Ground state of 5 logarithmic charges on the real line beside 1 fixed charge

5 classical unit charges move on the real line, with the pair energy −ln|x − x′|. Each also has the energy U(x) = x²/2 − 3x − (3/2) ln|x|, from a displaced harmonic trap and a charge 3/2 fixed at 0. Find the lowest energy E₀, and how many charges lie on each side of 0.

Bounds, including the cost of any other n, are rounded outwards (lower ones down, upper ones up). Gaps come from the printed bounds.

With the order fixed, and the number n of charges left of 0, every term is convex, so the energy lies above its tangent plane and a stationary point is that sector's minimum. Following Stieltjes, let y = Π(x − x_i). The force on x_i from the other mobile charges is y″/(2y′), and must equal U′ = x − 3 − (3/2)/x. So xy″ + (−2x² + 6x + 3)y′ vanishes at all 5 zeros of y, and is a multiple of y. The leading power fixes the factor as −10x + λ, with λ still free.

Moving −10xy to the left leaves a tridiagonal eigenvalue problem for λ:
1 ↦ 10x
x ↦ 8x² + 6x + 3
x² ↦ 6x³ + 12x² + 8x
x³ ↦ 4x⁴ + 18x³ + 15x²
x⁴ ↦ 2x⁵ + 24x⁴ + 24x³
x⁵ ↦ 30x⁵ + 35x⁴
The leading minors of λ minus this matrix, by the three-term recursion, are
λ
λ² − 6λ − 30
λ³ − 18λ² − 22λ + 360
λ⁴ − 36λ³ + 212λ² + 1296λ − 3780
λ⁵ − 60λ⁴ + 980λ³ − 2064λ² − 32772λ + 56160
λ⁶ − 90λ⁵ + 2710λ⁴ − 28944λ³ + 14308λ² + 948600λ − 1420200

The last has 6 real roots. Each gives a y with a different n, as isolating its zeros in interval arithmetic shows, so every sector is covered. Σx and E use the unrounded zeros.
λ | Σx | zeros | n | E, at least
−5.064 | 17.532 | 1.658, 2.598, 3.483, 4.388, 5.405 | 0 | −31.285986
1.56 | 14.22 | −0.582, 2.202, 3.203, 4.169, 5.228 | 1 | −27.5071
9.33 | 10.335 | −0.939, −0.349, 2.768, 3.863, 4.992 | 2 | −20.4371
18.115 | 5.943 | −1.243, −0.638, −0.239, 3.395, 4.668 | 3 | −9.8956
27.791 | 1.104 | −1.515, −0.905, −0.474, −0.178, 4.176 | 4 | 4.3533
38.267 | −4.133 | −1.765, −1.154, −0.705, −0.371, −0.139 | 5 | 22.6303
Each sector attains its E, so −31.285986 ≤ E₀ ≤ −31.285985, with n = 0. Any other n costs at least 3.7 more. For n = 0, y ≈ x⁵ − 17.53x⁴ + 118.6x³ − 385.9x² + 600.7x − 355.9.

Cluster bounds, for comparison. Averaging over all subsets of m charges, E is 20/(m(m − 1)) times the mean energy of a subset in the weaker field tU, with t = (m − 1)/4. The same equation gives a subset's minimum. The last column is the gap per pair, relative to the unit coupling.
m | t | best positions | minimum | factor | lower bound | gap
2 | 1/4 | 2.177, 4.823 | −3.60472 | 10 | −36.048 | 48%
3 | 1/2 | 1.902, 3.482, 5.128 | −10.02936 | 10/3 | −33.432 | 21%
4 | 3/4 | 1.754, 2.92, 4.053, 5.295 | −19.26869 | 5/3 | −32.115 | 8.3%